Second-order bounds on the electric field gradient at Ga in quartet GaC

GaC has a bond of 2.02 Å, with z pointing from Ga to C. Ĥ is the Coulomb Hamiltonian of 7 electrons (30 more are frozen) in 8 orbitals: 8σ² 9σ² 10σ¹ 4π² of Hartree–Fock (ROHF) in cc-pVTZ, and the 3 virtual combinations closest to the STO-3G space. Its rounded integrals define a finite-basis problem, not the continuum one. Energies are in Eh, with totals counted from E(ROHF) = −1961.034 Eh. The spin-averaged Fock levels are 8σ −0.719 (71% on C), 9σ −0.386 (89% on Ga), 10σ −0.141 (84% on C), 4π −0.112 (90% on C), 5π 0.157 (90% on Ga) and 11σ 0.413 (67% on Ga). Percentages are uncertified weights of orbitals on atoms and, below, of vectors in excitations i → a of the ROHF determinant (only the largest are listed).

ψ is the lowest of 352 ⁴A₂ states (in C₂v), and A is the electric field gradient at Ga, Σq(3z² − r²)/r⁵ over all other charges q, about that nucleus (in a.u.). Operators are projected on these states. Enclose ⟨A⟩ in ψ with a width quadratic in the error of the trial states φ: configuration interaction truncated by excitation rank. A sharp floor under the second level may be used. Bounds are rounded outwards. Widths are taken from the printed bounds; other table entries, intermediate steps and diagnostics use unrounded values.

As exceptions, shares of the width and ratios quoted in the text come from the printed numbers. The bound s on the sine of φ's angle to ψ is rounded up.

The one-electron matrix of A has the rounded eigenvalues −4.86, −0.21, −0.03 (×2), −0.02, 0.01, 2.08 (×2), and the nuclei and frozen electrons add 0.02. Filling the unrounded ones from either end with 5 up spins and 2 down spins gives A₋ = −10.2 ≤ A ≤ A₊ = 8.4. The second ⁴A₂ level (49% 9σ → 10σ), rounded down, is β = 0.089. A verified Cholesky factorization of Ĥ − β plus a rank-one term proves that only ψ lies below it (this step needs the whole matrix, and is not timed below). Let E and a be the means in φ, r = (Ĥ − E)φ, σ = ‖r‖ and f = (A − a)φ. By Temple and Eckart, the sine of φ's angle to ψ is at most s = σ/√(σ² + (β − E)²).

For x ⊥ φ, subtracting [Ĥ, |x⟩⟨φ| − |φ⟩⟨x|] from A leaves ⟨A⟩ unchanged since ψ is an eigenstate (the hypervirial theorem). In φ, the mean becomes a′ = a − 2⟨r, x⟩ and the spread ρ = ‖f − Kx‖, where K is Ĥ − E projected off φ. Splitting ψ along and across φ then puts ⟨A⟩ between a′ ∓ 2sρ + s²(A∓ − a′ ∓ 2σ‖x‖), and solving Kx ≈ f removes the term linear in s.

CISDTQ has E = −0.0459 and σ = 0.004277, so s = 0.004277/√(0.004277² + 0.1349²) ≈ 0.0317. It has a = −1.9947, ‖f‖ = 2.917 and ⟨r, f⟩ = −0.000104. On f, K has mean 0.46805 and root mean square 0.52573, so the best multiple is x = (0.46805/0.52573²) f = 1.69 f, with ρ = 2.917×√(1 − (0.46805/0.52573)²) ≈ 1.33. With x minimizing ρ among m vectors f, Kf, …:
m | ms | ρ | ‖x‖ | a′ | 2sρ | lower | upper
0 | – | 2.92 | 0 | −1.9947 | 0.185 | −2.19 | −1.79
1 | 3 | 1.33 | 4.94 | −1.9944 | 0.0842 | −2.09 | −1.89
2 | 6 | 0.713 | 7.09 | −1.9943 | 0.0452 | −2.05 | −1.93
4 | 11 | 0.312 | 8.55 | −1.9944 | 0.0198 | −2.023 | −1.964
8 | 15 | 0.0836 | 9.34 | −1.9943 | 0.00529 | −2.008 | −1.978
16 | 21 | 0.00114 | 9.47 | −1.9943 | 7.24×10⁻⁵ | −2.003 | −1.983

At m = 16 the bounds are −1.9943 − 7.24×10⁻⁵ − 0.00100×(8.21 + 0.081) and −1.9943 + 7.24×10⁻⁵ + 0.00100×(10.39 + 0.081). The two terms in ρ are then 0.72% of the width, against 92% at m = 0. The last x is 34% 4π → 5π, 17% 10σ → 11σ and 9.2% 9σ → 11σ, and its largest contributions to a′ − a are 0.00018 (8σ² 9σ² 4π → 10σ 5π³ 11σ), 0.00012 (8σ² 9σ² 10σ → 4π 5π³ 11σ) and 4.0×10⁻⁵ (8σ² 9σ 4π² → 10σ 5π² 11σ²).

Diagonalization gives −1.994, from which these errors are counted. Each row uses the first m within 15% of its best width (before clipping to A's range), and the last column divides its width by 0.329, the distance from ROHF's −2.323 to the uncertified true −1.994 (A₋ or A₊ marks a bound no better than that):
φ | dimension | σ | s | error of a | of the last a′ | width at m = 0 | m used | lower | upper | relative width
ROHF | 1 | 0.187 | 0.903 | −0.33 | 0.011 | 19 | 1 | A₋ | A₊ | 57
CIS | 14 | 0.179 | 0.888 | −0.38 | −0.080 | 19 | 1 | A₋ | A₊ | 57
CISD | 83 | 0.0563 | 0.391 | −0.054 | −0.0025 | 7.5 | 8 | −3.5 | −0.1 | 10
CISDT | 220 | 0.0328 | 0.238 | −0.016 | −0.0017 | 3.9 | 8 | −2.6 | −1.3 | 4.0
CISDTQ | 330 | 0.00428 | 0.0317 | −0.00042 | −6.9×10⁻⁶ | 0.40 | 16 | −2.003 | −1.983 | 0.061

From CIS to CISDTQ, s falls 28-fold, the plain width 48-fold and the corrected one 930-fold. The ROHF value, −2.3227, is first excluded by CISDTQ, and that proves that correlation in this space raises ⟨A⟩ by 0.319 to 0.340 a.u. ⟨A⟩ is negative, as CISD is the first to prove. Of the uncertified shift, 0.329, changes of occupation (chiefly 9σ −0.091, 10σ +0.023, 4π −0.027, 5π +0.092 and 11σ +0.024) supply 0.119. The other 0.210 is off-diagonal, A_pq times the density matrix, with its largest terms from 9σ–10σ (2×0.553×0.107 ≈ 0.12), 4π–5π (4×0.452×0.0641 ≈ 0.12) and 9σ–11σ (2×1.05×0.0222 ≈ 0.047).

Changing Ga–C from 2.02 Å, with new orbitals, CISDTQ gives:
Ga–C | ROHF | range | s | m | ρ | a′ | lower | upper
1.80 Å | −3.15 | [−10.8, 8.7] | 0.030 | 16 | 0.0010 | −2.675 | −2.683 | −2.665
2.40 Å | −1.48 | [−9, 8.2] | 0.034 | 16 | 0.00097 | −1.304 | −1.313 | −1.293
2.70 Å | −1.21 | [−8.3, 8.2] | 0.037 | 16 | 0.0015 | −1.089 | −1.099 | −1.076
3.20 Å | −1.69 | [−6.8, 8.3] | 0.039 | 16 | 0.0027 | −1.484 | −1.493 | −1.469

So ⟨A⟩ is higher at 2.70 Å than at any other value shown.